Weighted clusters for the spin-1 bilinear-biquadratic model on the tungsten carbide net, b = 1.5

Spins 1 sit on the infinite tungsten carbide net (trigonal-prismatic sites). Its 3D cell has two sites (A1, A2), and A2(−1,0,0) is A2 shifted by (−1,0,0) cells. Each cell's six bonds are equivalent, with J = 1: A1–A2, A1–A2(−1,0,0), A1–A2(0,1,0), A1–A2(0,0,1), A1–A2(−1,0,1), A1–A2(0,1,1).
H = Σ J [Sᵢ·Sⱼ + b (Sᵢ·Sⱼ)²] counts each bond once, with b = 1.5 and ħ = 1. Bound the ground-state energy per site, e.

Bounds are rounded outwards (lower ones down, upper ones up), and a tiny safety margin can shift even round values. Gaps and percentages come from the printed numbers.

Let c be the mean of ⟨S·S⟩ over the bonds and q that of ⟨(S·S)²⟩ over the bonds. Then e = 3c + 4.5 q. One bond has S·S = −2, −1, 1 at total spin 0, 1, 2, with levels 4, 0.5, 2.5. Term by term, e ≥ 3 × 0.5 = 1.5000.

Any state bounds e from above. These repeat a unit along the given cell vectors, perhaps with commuting or disjoint gates on top, so that interval arithmetic can evaluate them on the infinite lattice.
optimized unit | repeated by | e ≤
two unentangled spins | (1,0,0) (0,1,0) (0,0,1) | 4.5 + 10⁻⁶
one 10-site cluster | (1,2,0) (1,0,1) (1,−1,−1) | 4.3590
one 10-site cluster joined by two 3-site and two 2-site gates | (2,2,−1) (1,0,1) (0,1,1) | 4.3014

For Anderson's cluster bound, spread one cell's total couplings, 6 for c and 9 for q, over the matching terms in a cluster, to make an operator W. Averaged over its symmetry copies, ⟨W⟩ = 2e in the ground state, so e ≥ λ/2 for its lowest eigenvalue λ. The weights can be tuned, and other terms added with weights that cancel over equivalent places, since neither changes that average. These are six of 36 clusters tried with tuned weights, each the best trade-off of bound and simplicity in its size range, except III, picked as a weaker contrast:
I, a square: A1, A2, A1(1,0,0), A2(0,0,1)
II, a square with one of its 15 neighbours: A1, A2, A1(1,0,0), A2(0,0,1), A1(0,−1,0)
III, a hexagon: A1, A2, A1(1,0,0), A2(1,1,0), A1(1,1,0), A2(0,1,0)
IV, A1 with its six neighbours: A1, A2, A2(−1,0,0), A2(0,1,0), A2(0,0,1), A2(−1,0,1), A2(0,1,1)
V, A1 with its six neighbours and one further site: A1, A2, A2(−1,0,0), A2(0,1,0), A2(0,0,1), A2(−1,0,1), A2(0,1,1), A1(0,0,−1)
VI, A1 with its six neighbours and two further sites: A1, A2, A2(−1,0,0), A2(0,1,0), A2(0,0,1), A2(−1,0,1), A2(0,1,1), A1(0,0,1), A1(0,0,−1)

The table has certified lower bounds on e, with the number of free weights in brackets. The gap is from a row's best bound to the best trial state's energy, relative to 1.6986, that state's depth below the infinite-temperature energy 6.
cluster | sites | bonds | equal weights | tuned weights | added pair terms | added four-site terms | gap | seconds
I | 4 | 4 | 3.0894 | none free | none free | none free | 71% | <0.1
II | 5 | 6 | 3.1397 | none free | none free | none free | 68% | <0.1
III | 6 | 6 | 2.2475 | none free | none free | none free | 121% | 0.1
IV | 7 | 6 | 3.4999 | none free | none free | none free | 47% | <0.1
V | 8 | 9 | 3.3668 | 3.5584 (4) | 3.5653 (8) | 3.5691 (17) | 43% | 1
VI | 9 | 12 | 3.3015 | 3.5867 (2) | 3.5998 (4) | not run | 41% | 2
On VI, tuned weights close 29% of the gap from 3.3015 and added pair terms 1.3%. The 5 sites of II beat the 6 of III by 0.8922.

Number the sites of VI from 1 to 9. Each row's terms share its weight evenly.
for | terms | equal weight | mean in a ground state of that W | tuned weight
c | 1–2, 1–3, 1–4, 1–5, 1–6, 1–7 | 3 | −0.387 | 5.2
c | 2–9, 3–9, 4–9, 5–8, 6–8, 7–8 | 3 | −0.655 | 0.8
q | 1–2, 1–3, 1–4, 1–5, 1–6, 1–7 | 4.5 | 1.119 | 7.1
q | 2–9, 3–9, 4–9, 5–8, 6–8, 7–8 | 4.5 | 1.043 | 1.9
Equal weights let c be −0.655 on 2–9 but −0.387 on the equivalent 1–2. Tuning gives these two terms the weights 0.13 and 0.87, and both means become −0.362 in a mixture of the tuned W's lowest states. For total Sᶻ = 0, 1, 2, 3, 4, W's lowest levels are 7.1728, 7.1728, 7.2060, 7.2560, 7.3590, and no other sector goes below the least of them. With these rounded weights, interval Cholesky factorization proves W ≥ 7.1728, so e ≥ 3.5864. The table's 3.5867 comes from a separate certificate, with the weights tuned to seven decimals.

The best lower bound is the table's entry for VI with added pair terms, whose certificate isn't printed. So 3.5998 ≤ e ≤ 4.3014, which is 0.1986 to 0.9002 below the unentangled state's 4.5. Diagonalizing 12 sites with periods (2,1,0) (1,2,0) (0,0,2) gives an uncertified 4.0667.
uncertified mean | optimum of cluster VI | best trial state | difference × coefficient in e
c | −0.3672 | −0.1246 | 0.7278
q | 1.0448 | 1.0389 | −0.0266
The last column adds up to 0.7012, which differs from cluster VI's gap of 0.7016 owing to rounding.

Retuning cluster V, without added terms, at other values of b gives these bounds, beside its uncertified means:
b | e ≥ | c | q
0 | −3.5001 | −1.17 | 2.18
0.5 | −0.3206 | −1.12 | 2.03
1 | 1.9999 | −0.47 | 1.14
2 | 5.0876 | −0.33 | 1.01
2.5 | 6.6055 | −0.32 | 1.01
3.5 | 9.6264 | −0.31 | 1.00
Used as a trial state at another b, the original ground state has energy e + (3q)(b − 1.5), which can't be below that row's bound. Since e ≤ 4.3014, b = 1 gives q ≤ (1.9999 − 4.3014)/(−1.5) ≤ 1.535.